Temple and Lehmann bounds for a sum of two powers in the s wave

In the continuum in three dimensions, H = −∇² + V(r) (ħ = 1, mass ½), with V(r) = r + √r. Bound the lowest level E with ℓ = 0, using N-term polynomials in r times r e^(−r) or in r² times r e^(−0.35r²) as reduced radial functions. Errors are relative to the kinetic energy.

Bounds are rounded outwards (lower ones down, upper ones up), and Temple's parameter ρ is rounded down. Errors and the gap come from the printed numbers.

Temple's bound, E ≥ ⟨H⟩ − σ²/(ρ − ⟨H⟩) with σ² = ⟨H²⟩ − ⟨H⟩², follows from (H − E)(H − ρ) ≥ 0. It needs a ρ above ⟨H⟩ and no higher than the rest of this sector's spectrum. Interval arithmetic shows V ≥ 7.4963 − 0.00666624/sinh²(0.32r) − 6.18845184 sech²(0.32r). That Pöschl–Teller potential, a constant plus α²s(s − 1)/sinh²(αr) − α²b(b + 1) sech²(αr) with α = 0.32, s = 0.93 and b = 7.29, adds −α²(b − s − 2n)² to that constant for n nodes. It therefore has its second level at 7.4963 − (0.32·4.36)² ≈ 5.550, so take ρ = 5.5. For reference, node counting gives 3.5179388 < E < 3.5179389, with a kinetic energy near 0.981. The tables give the N-term Ritz upper bound, that state's variance and Temple bound, and Lehmann's lower bound. Brackets give errors from the middle of the node count's interval.

For u = r e^(−r), Hu/u = 2/r − 1 + √r + r. ⟨1/r⟩ = 1, ⟨√r⟩ = 15√2 √π/32 ≈ 1.17498 and ⟨r⟩ = 3/2 = 1.5, so ⟨H⟩ ≈ 3.67498. The square is 4/r² − 4/r + 4/√r + 5 − 2√r − r + 2r^(3/2) + r², so ⟨H²⟩ ≈ 8.000 − 4.000 + 3.760 + 5.000 − 2.350 − 1.500 + 4.112 + 3.000 ≈ 16.022 and σ² ≈ 2.517. Temple subtracts 2.517/1.825 ≈ 1.379.
With u normalized and ru added, the matrices of 1, H and H² are S ≈ [[1, 1.5], [1.5, 3]], H ≈ [[3.67498, 5.55622], [5.55622, 13.1265]] and G ≈ [[16.0224, 19.3105], [19.3105, 63.9425]]. From the unrounded entries, Ritz's equation is λ² − 9.97704λ + 23.1574 ≈ 0. Lehmann's bound, the best Temple bound in the span, is the root below ρ of det(G − ρH − λ(H − ρS)), here λ² − 28.5577λ + 83.6134 ≈ 0.
N | Ritz | its σ² | its Temple bound | Lehmann
1 | 3.675 (16%) | 2.52 | 2.29 (125%) | 2.29 (125%)
2 | 3.675 (16%) | 2.75 | 2.16 (138%) | 3.311 (21%)
3 | 3.5623 (4.5%) | 0.398 | 3.356 (17%) | 3.496 (2.2%)
4 | 3.5225 (0.46%) | 0.0863 | 3.478 (4.1%) | 3.506 (1.2%)
6 | 3.5199 (0.20%) | 0.0736 | 3.482 (3.7%) | 3.5141 (0.39%)
8 | 3.517991 (0.0053%) | 0.00172 | 3.51712 (0.083%) | 3.51763 (0.031%)
At N = 8 (70 ms), the Ritz state's innermost 1% of probability carries 63% of σ², and its outermost 1% carries 24%. The node count's ρ = 5.64 would take Lehmann's bound to 3.51781 (0.013%).

For u = r e^(−0.35r²), Hu/u = 2.1 + √r + r − 0.49r². ⟨√r⟩ ≈ 1.13377169, ⟨r⟩ = 2√70/(7√π) ≈ 1.34867106 and ⟨r²⟩ = 15/7 ≈ 2.14285714, so ⟨H⟩ ≈ 3.53244275. The square is 4.41 + 4.2√r + 5.2r + 2r^(3/2) − 1.058r² − 0.98r^(5/2) − 0.98r³ + 0.2401r⁴, so ⟨H²⟩ ≈ 4.41000000 + 4.76184109 + 7.01308953 + 3.34112421 − 2.26714286 − 2.77774064 − 3.77627898 + 1.83750000 ≈ 12.5423924 and σ² ≈ 0.064241. Temple subtracts 0.064241/1.9676 ≈ 0.03265.
Adding r²u gives S ≈ [[1, 2.14286], [2.14286, 7.65306]], H ≈ [[3.53244, 7.43778], [7.43778, 33.5425]] and G ≈ [[12.5424, 25.7564], [25.7564, 158.476]]. From the unrounded entries, Ritz's equation is λ² − 9.37542λ + 20.6343 ≈ 0. Lehmann's is λ² − 10.4221λ + 24.2287 ≈ 0.
N | Ritz | its σ² | its Temple bound | Lehmann
1 | 3.5325 (1.5%) | 0.0642 | 3.499 (1.9%) | 3.499 (1.9%)
2 | 3.530 (1.2%) | 0.0632 | 3.497 (2.1%) | 3.500 (1.8%)
3 | 3.51887 (0.095%) | 0.0115 | 3.5130 (0.50%) | 3.5135 (0.45%)
4 | 3.51868 (0.076%) | 0.00944 | 3.5139 (0.41%) | 3.5141 (0.39%)
6 | 3.51810 (0.016%) | 0.00334 | 3.5164 (0.16%) | 3.5164 (0.16%)
8 | 3.517996 (0.0058%) | 0.00168 | 3.51714 (0.081%) | 3.51716 (0.079%)
At N = 8 (80 ms), the Ritz state's innermost 1% of probability carries 45% of σ², and its outermost 1% carries 7%.

With ρ = 5.5, the tables give at best 3.51763 ≤ E ≤ 3.517991, a gap of 0.037%.